Sums of squares for the gap of a qutrit chain with a matrix-product ground state

On an infinite chain with the states |0⟩, |1⟩, |2⟩, Ω has amplitudes ⋯A(s₁)A(s₂)⋯, where
A(0) = [[1,0], [−2,−2]]
A(1) = [[3,1], [−2,0]]
A(2) = [[1,1], [−2,−1]]
In H = Σhᵢ, each h projects 2 adjacent sites on the kernel of their density matrix in Ω. Bound the bulk gap Δ.

All bounds are rounded outwards (lower ones down, upper ones up). The percentage width comes from the printed bounds, as does the percentage after “at least”, which is rounded down.

The entries of A(s₁)A(s₂) give the 2-site states that occur in Ω:
(1,1): |00⟩ + 3|01⟩ + |02⟩ + |10⟩ + 7|11⟩ + |12⟩ − |20⟩ + |21⟩ − |22⟩
(1,2): |01⟩ + |02⟩ − 2|10⟩ + 3|11⟩ + 2|12⟩ − 2|20⟩ + |21⟩
(2,1): 2|00⟩ − 2|01⟩ + 2|02⟩ − 2|10⟩ − 6|11⟩ − 2|12⟩ − 4|21⟩
(2,2): 4|00⟩ − 2|01⟩ − 2|11⟩ − 2|12⟩ + 2|20⟩ − 2|21⟩ − |22⟩
They span 4 of 9 dimensions. Products of length 2 span all 2×2 matrices and 3 sites have exactly 4 zero-energy states. So on any longer stretch those differ only by their end indices, and Ω is the infinite chain's only one. The range of h is the orthogonal complement, spanned by these orthogonal vectors (squared norms in brackets):
φ₁ = |01⟩ − |02⟩ − |10⟩ − |12⟩ (4)
φ₂ = |01⟩ + 2|02⟩ − |10⟩ + 3|20⟩ + |21⟩ + 2|22⟩ (20)
φ₃ = 2|00⟩ + 3|01⟩ − |02⟩ + |10⟩ − 2|11⟩ + 3|12⟩ (28)
φ₄ = 3|00⟩ + |02⟩ + 2|10⟩ − |11⟩ − 3|12⟩ − 4|20⟩ + 4|21⟩ + 4|22⟩ (72)
φ₅ = 5|00⟩ − 14|01⟩ − 33|02⟩ + 4|10⟩ + 25|11⟩ + 15|12⟩ − 2|20⟩ − 54|21⟩ + 72|22⟩ (10280)

The transfer map E(X) = ΣA(s)XA(s)ᵀ is [[11,4,4,2], [−10,−3,−4,−1], [−10,−4,−3,−1], [12,6,6,5]] on X₁₁,X₁₂,X₂₁,X₂₂. From (x + 1)(x − 1)(x − 3)(x − 7) = 0 its top eigenvalue is λ = 7, with left eigenvector L = [[2,1], [1,1]] and right R = [[5,−4], [−4,6]]. The next in modulus is 3, so the correlation length is 1.18.

Upper bound. Superpose, with phases zˣ = e^(ikx), the states in which site x has B in place of A, where B(0) = 2e₁₁ + 4e₂₁ + 3e₂₂, B(1) = 4e₁₁ − e₂₁, B(2) = e₂₁ + e₂₂ in matrix units eᵢⱼ. A term of H feels only the copies with B under it, and each φ contributes:
φ | N = ⟨φ|BA + zAB⟩ | tr(N†LNR)/‖φ‖²
φ₁ | (−4−7z)e₁₁ + (−4−4z)e₁₂ + 10e₂₁ + (4+2z)e₂₂ | 251/2 − 51 cos k
φ₂ | (6+17z)e₁₁ + (6+8z)e₁₂ + (−1−39z)e₂₁ + (1−15z)e₂₂ | 247/2 + 11 cos k
φ₃ | (12+7z)e₁₁ + (8+6z)e₁₂ + (18−28z)e₂₁ + (−2−10z)e₂₂ | 2683/14 − 151 cos k
φ₄ | (−8+4z)e₁₁ + (−14−5z)e₁₂ − 38ze₂₁ + (−1−12z)e₂₂ | 255/4 + (35/2) cos k
φ₅ | (236+182z)e₁₁ + (66+93z)e₁₂ + (−246+196z)e₂₁ + (−209−30z)e₂₂ | 89.65 + (26153/514) cos k
The sum 594.0 − (31513/257) cos k, over λ²tr(LR) = 392, is the energy per site: 1.203 at k = 0. Less their component 25/28 along Ω, copies 0,1,2,3 sites apart overlap by 2707/784, 975/784, 1.15, 0.409, and the Fourier sum of all overlaps is the squared norm per site, 9.710. So Δ ≤ 0.124. The single mode Σₓe^(ikx)(Oₓ − ⟨O⟩)Ω with O = |1⟩⟨1| and k = 0 gives 0.489. Optimizing B on 1, 2, 3, 4, 5 sites (8, 24, 72, 216, 648 parameters, 3 s) gives Δ ≤ 0.121, 0.1131, 0.1120, 0.1117, 0.1116 at k = 0.

Lower bounds. Let εₘ be the least nonzero level of m consecutive terms with open ends. Terms more than 1 apart commute, so their products are ≥ 0, and ‖h‖ ≤ 1. Squaring the block and adding its translates, as Knabe did, then gives Δ ≥ (mεₘ − 1)/(m − 1), which no length below makes positive. More flexibly, a semidefinite program makes Σᵢⱼhᵢhⱼ/(m − |i − j|) − γΣhᵢ/m + Y⊗1 − 1⊗Y ≥ 0 on the block, where Y acts on the excited states of m − 1 terms, within each class of strings that they connect. Over all translates Y cancels and only distant products are missing, so H² ≥ γH and Δ ≥ γ.
m | largest matrix | εₘ ≥ | unknowns in Y | γ | seconds
2 | 27 | 0.1598 | 15 | fails (≈ −0.21) | 0.02
3 | 81 | 0.1448 | 276 | 0.0982 | 0.1
4 | 243 | 0.1363 | 3003 | 0.1075 | 10

What mattered at m = 3. Each version of that inequality is limited by a worst block state (uncertified), whose products at distance 0, 1, … add up to about the best γ, in units of its energy. With Y = 0 it has 26, 54, 20% of its energy on successive terms, whereas Y forces equal shares.
version | products by distance | γ
Y = 0 | 1.000, −1.303, 0.079 | none
no products beyond distance 1 | 1.000, −1.115 | none
full | 1.0000, −0.9714, 0.0697 | 0.0982

So 0.1075 ≤ Δ ≤ 0.1116, a width of 3.7% of the upper bound. The level ε₄ exceeds Δ by at least 22%. A ring of 9 sites has gap 0.111 (uncertified).